Bosons with attraction between neighbours on the chain of linked triangles at filling 1/2

Each site of the infinite chain of linked triangles (each triangle has a base AA and a tip B, and a link joins each base to the next) holds any number of bosons, n = b†b. An A site (2/3 of all) has 1 tip bond, 1 base bond and 1 link bond, and a B site has 2 tip bonds.
H = −Σ_tip K_ij − ½ Σ_base K_ij − ¼ Σ_link K_ij − 3 Σ_tip n_i n_j − (3/2) Σ_base n_i n_j − ¾ Σ_link n_i n_j + Σ u_i, with K_ij = b_i†b_j + h.c. and u = 10n(n − 1).
Bound e, the lowest energy per site at mean density ⟨n⟩ = 1/2.

Bounds and percentage ranges are rounded outwards (lower ends down, upper ends up), and the tail's coefficients down. Gaps and other percentages come from the printed numbers.

Anderson's bound writes H as a sum of overlapping cluster Hamiltonians h, each at least its lowest level. A chemical potential handles the density: replacing u by v = u + 3.07n shifts e by 1.535. Each h conserves N = Σ n, so small N can be diagonalized (levels at or near the minimum are rounded down, to certified floors). For the tail of large N, h is bounded by a sum of one-site floors, since ±K_ij ≤ n_i + n_j, and 2n_i n_j ≤ n_i² + n_j².
A tip bond, from A to B, has h = −K₁₂ − 3n₁n₂ + (4/7)v₁ + ½v₂. On |0, 2⟩, |1, 1⟩, |2, 0⟩ it is [13.07, −√2, 0; −√2, 81/280, −√2; 0, −√2, 2614/175]. For N = 0…2 the lowest levels are 0, 0.63865, 0.00232. For whole n the floor is (59/14)n² − 4.96n ≥ 8n − 9.0629 on A and 3.5n² − 4.465n ≥ 8n − 10.93 on B, so h ≥ 8N − 19.9929, which is at least 4.0071 from N = 3 on.
A base bond has h = −½K₁₂ − (3/2)n₁n₂ + (2/7)(v₁ + v₂). On |1, 1⟩, |2, 0⟩ (symmetrized) it is [89/350, −1; −1, 1307/175]. For N = 0…2 the lowest levels are 0, 0.37714, 0.11824. For whole n the floor is (59/28)n² − 2.48n ≥ 3n − 3.3729 on each end, so h ≥ 3N − 6.7458, which is at least 2.2542 from N = 3 on.
A link bond has 1/2 times the h of a base bond.
So e ≥ −1.535 + 2/3 × 0 + 1/3 × 0 + 1/3 × 0 ≥ −1.53500.

Trial states bound e from above. The best Gutzwiller product of one-site states that was found without phase separation has probabilities P(0), P(1), … ≈ 0.520, 0.478, 0.002, <0.001, … with |⟨b⟩| = 0.54 on A, and 0.466, 0.531, 0.003, <0.001, … with |⟨b⟩| = 0.55 on B. From its unrounded amplitudes, on-site energy 0.04493, neighbours' interaction −0.69098 and hopping −0.5459 give e ≤ −1.19195. Products of clusters of 2 sites, holding 1/2 of the tip bonds and 1/2 of the link bonds, give −1.21042. Matrix-product states of bond dimension 2, 4, 8 and 12 give −1.37499, −1.44576, −1.44711 and −1.44746. Gathering everything into a matrix-product state of density 1, with the rest empty, gives 1/2 × (−2.89673), or e ≤ −1.44836.

In the table, a cluster's bonds first have equal weights within a class, each with its share of its ends. Then each u, n, K_ij and n_i n_j gets its own weight. The chemical potential is optimized for every entry. Sectors up to the listed N (lower for a row's smaller clusters) are certified one by one, on symmetric states, which hold the lowest level by Perron–Frobenius. A star is all the bonds at one site. A double star is a bond and every bond that touches it. A star's rim is the bonds among its tips. 'With all neighbours' adds every adjacent site, and all bonds among them. A ball of radius 2 has the sites within two steps of one, and their bonds. An asterisk means that the tail's floor is reached, so a higher N could do better. Gaps from the reweighted bounds to −1.44836 are relative to T = 0.152, the size of the hopping energy in the phase-separated state.
clusters | sites | N ≤ | states in the largest sector | e ≥ (equal) | e ≥ (reweighted) | gap | seconds
bonds | 2, 2, 2 | 24 | 25 | −1.53392 | −1.50472 | 37% | 0.2
triangles + link bonds | 3, 2 | 5 | 12 | −1.46713 | −1.46362 | 10% | 0.07
stars | 4, 3 | 6 | 84 | −1.49822 | −1.46093 | 8.3% | 0.2
stars with their rims | 4, 3 | 6 | 84 | −1.46522 | −1.45262 | 2.8% | 0.4
triangles with all neighbours | 5 | 11 | 693 | −1.45291 | −1.45186* | 2.3% | 0.6
double stars | 4, 5, 6 | 13 | 4284 | −1.46447 | −1.45198 | 2.4% | 5
bonds with all neighbours | 4, 5, 6 | 9 | 1001 | −1.45713 | −1.44978 | 0.93% | 1
balls of radius 2 | 7, 5 | 12 | 18564 | −1.45456 | −1.44966 | 0.86% | 12

For the balls of radius 2, leaving the weights of n, of u or of the bonds unoptimized gives −1.44999, −1.45126 or −1.45130. With all weights free, also making equivalent sites agree on every P(n) up to n = 4 gives −1.44937. Thus −1.44937 ≤ e ≤ −1.44836, and the Gutzwiller bound is too high by 168% to 170% of T.

With the hopping scaled by s, using reweighted bonds with all neighbours:
s | e ≥ | Gutzwiller e ≤ | its largest |⟨b⟩|
1/4 | −1.37941 | −0.80847 | 0.51
1/2 | −1.39300 | −0.93051 | 0.53
3/4 | −1.41629 | −1.05834 | 0.54
5/4 | −1.49385 | −1.33127 | 0.57
3/2 | −1.54916 | −1.47621 | 0.58
2 | −1.83773 | −1.78231 | 0.60
As e is concave in s, the true hopping energy at s = 1 is at least (−1.49385 + 1.44836)/0.25 = −0.18196 and at most (−1.44836 + 1.41629)/0.25 = −0.12828.